Effective mass along ∇x from the ground state's density, in a simple cubic lattice with space group Pm3̄m

In the infinite continuum, H = −∇² + (∇²√ρ)/√ρ has ground state √ρ, where

ρ = 1 + 0.15 C₁ + 0.4 C₂
C₁ = cos x + cos y + cos z
C₂ = cos 2x cos y cos z + cyclic

For small k along ∇x the lowest band is φ|k|². Bound φ = m/m*, which is also a mean-field condensate's superfluid fraction at this density. “+ cyclic” adds the two images, under x → y → z → x, of all the terms before it in its sum.

Bounds are rounded outwards (lower ones down, upper ones up). Percentages come from the printed numbers.

For periodic u, the state √ρ exp(iκ(x + u)) has energy κ²J, where J = ⟨ρ|∇(x + u)|²⟩ is a mean over the cell. The best u is exact to order κ², so φ = min J. Subdivision and a term-by-term estimate prove 0.16 ≤ ρ ≤ 2.65, so φ ≥ 0.16. By Cauchy–Schwarz, any conserved current also gives a lower bound. A uniform one gives φ ≥ 1/⟨1/ρ⟩ ≥ 0.87, and straight streamlines (Leggett) the mean of each line's harmonic mean, φ ≥ 0.91. At fixed x, ρ averages to 1 + 0.15 cos x, so the best u(x) gives the harmonic mean of that, φ ≤ 0.989.

Any u has a residual r = ∇·ρ∇(x + u), and correcting it would lower J by exactly ⟨r (−∇·ρ∇)⁻¹ r⟩. Replacing ρ there by its extremes puts the minimum between J − R/0.16 and J − R/2.65, where R = ⟨r (−∇²)⁻¹ r⟩. These 26 waves are needed, with −∇²f = tf:

wave | t | mean square
f₁ = sin x | 1 | 1/2
f₂ = sin 2x cos y cos z | 6 | 1/8
f₃ = sin x cos 2y cos z + sin x cos y cos 2z | 6 | 1/4
f₄ = sin x cos y + sin x cos z | 2 | 1/2
f₅ = sin x cos y cos z | 3 | 1/8
f₆ = sin 2x | 4 | 1/2
f₇ = sin 2x cos y + sin 2x cos z | 5 | 1/2
f₈ = sin x cos 2y + sin x cos 2z | 5 | 1/2
f₉ = sin 2x cos 2y + sin 2x cos 2z | 8 | 1/2
f₁₀ = sin 2x cos 2y cos z + sin 2x cos y cos 2z | 9 | 1/4
f₁₁ = sin x cos 2y cos 2z | 9 | 1/8
f₁₂ = sin 3x cos y + sin 3x cos z | 10 | 1/2
f₁₃ = sin x cos 3y + sin x cos 3z | 10 | 1/2
f₁₄ = sin 3x cos y cos z | 11 | 1/8
f₁₅ = sin x cos 3y cos z + sin x cos y cos 3z | 11 | 1/4
f₁₆ = sin 3x cos 2y cos z + sin 3x cos y cos 2z | 14 | 1/4
f₁₇ = sin 2x cos 3y cos z + sin 2x cos y cos 3z | 14 | 1/4
f₁₈ = sin x cos 3y cos 2z + sin x cos 2y cos 3z | 14 | 1/4
f₁₉ = sin 4x | 16 | 1/2
f₂₀ = sin 3x cos 3y + sin 3x cos 3z | 18 | 1/2
f₂₁ = sin 4x cos 2y + sin 4x cos 2z | 20 | 1/2
f₂₂ = sin 2x cos 4y + sin 2x cos 4z | 20 | 1/2
f₂₃ = sin 3x cos 3y cos 2z + sin 3x cos 2y cos 3z | 22 | 1/4
f₂₄ = sin 2x cos 3y cos 3z | 22 | 1/8
f₂₅ = sin 4x cos 2y cos 2z | 24 | 1/8
f₂₆ = sin 2x cos 4y cos 2z + sin 2x cos 2y cos 4z | 24 | 1/4

∇x·∇C₁ = −f₁ and ∇x·∇C₂ = −2 f₂ − f₃. So u = 0 has r = −0.15 f₁ − 0.8 f₂ − 0.4 f₃ and R = 0.15²×(1/2)/1 + 0.8²×(1/8)/6 + 0.4²×(1/4)/6 ≈ 0.03125, giving 0.804 ≤ φ ≤ 0.989, which gains nothing from below. Next vary u in f₁, f₂ and f₃.

−∇·(C₁∇f₁) = f₄ + f₆
−∇·(C₂∇f₁) = (1/2) f₅ + f₁₀ + (3/2) f₁₄
−∇·(C₁∇f₂) = 2 f₅ + (5/2) f₇ + (7/2) f₁₀ + 4 f₁₄
−∇·(C₂∇f₂) = (3/8) f₃ + (1/8) f₄ + (5/8) f₁₂ + (5/8) f₁₃ + (7/8) f₁₆ + (7/8) f₁₈ + f₁₉ + (9/8) f₂₀ + (5/4) f₂₁ + (11/8) f₂₃ + (3/2) f₂₅
−∇·(C₁∇f₃) = 4 f₅ + (5/2) f₈ + (7/2) f₁₀ + 7 f₁₁ + 4 f₁₅
−∇·(C₂∇f₃) = (3/4) f₂ − (3/8) f₃ − (1/8) f₄ + (1/2) f₆ + (1/2) f₉ + (5/8) f₁₂ − (5/8) f₁₃ + (7/8) f₁₆ + (7/4) f₁₇ − (7/8) f₁₈ + (9/8) f₂₀ + (5/4) f₂₂ + (11/8) f₂₃ + (11/4) f₂₄ + (3/2) f₂₆

With coefficients c₁, c₂ and c₃, J = 1 + 0.15 c₁ + 0.2 c₂ + 0.2 c₃ + 0.5 c₁² + 0.75 c₂² + 0.075 c₂c₃ + 1.4625 c₃². Near its minimum, u = −0.15 f₁ − 0.13 f₂ − 0.07 f₃ has J ≈ 0.9693 and
r = 0.001 f₂ + 0.029 f₃ + 0.0255 f₄ + 0.111 f₅ + 0.0365 f₆ + 0.04875 f₇ + 0.02625 f₈ + 0.014 f₉ + 0.165 f₁₀ + 0.0735 f₁₁ + 0.05 f₁₂ + 0.015 f₁₃ + 0.168 f₁₄ + 0.042 f₁₅ + 0.07 f₁₆ + 0.049 f₁₇ + 0.021 f₁₈ + 0.052 f₁₉ + 0.09 f₂₀ + 0.065 f₂₁ + 0.035 f₂₂ + 0.11 f₂₃ + 0.077 f₂₄ + 0.078 f₂₅ + 0.042 f₂₆.
Then R ≈ 0.00333 (its largest parts being 23% from f₁₀, 15% from f₅ and 9.6% from f₁₄), so 0.948 ≤ φ ≤ 0.969. The best u has the symmetry of ∇x·∇ρ, and all such waves up to a cutoff give:

symmetrized waves in u | J ≤ | φ ≥ | φ ≤ | width/(1 − φ) | time
8 with t ≤ 6 | 0.969 | 0.955 | 0.968 | 38% | 1 ms
19 with t ≤ 13 | 0.9670 | 0.9613 | 0.9667 | 16% | 5 ms
44 with t ≤ 25 | 0.96604 | 0.96531 | 0.96599 | 2.0% | 1 ms
98 with t ≤ 44 | 0.96590 | 0.96577 | 0.96589 | 0.35% | 6 ms
217 with t ≤ 77 | 0.9658705 | 0.9658610 | 0.9658699 | 0.026% | 9 ms
481 with t ≤ 136 | 0.96586805 | 0.96586761 | 0.96586802 | 0.0012% | 32 ms

So 1.03533814 ≤ m*/m ≤ 1.03533859. Second order in ρ − 1 gives 1 − 0.03125, which is provably too high, by about 8.4% of 1 − φ.

Changing the modulation gives:

ρ | second order | certified φ
1 + 0.075 C₁ + 0.2 C₂ | 0.9922 | [0.9920, 0.9921]
1 − 0.075 C₁ − 0.2 C₂ | 0.9922 | [0.9918, 0.9919]
1 + 0.4 C₂ | 0.9800 | [0.9795, 0.9796]
1 + 0.15 C₁ | 0.9888 | [0.9885, 0.9886]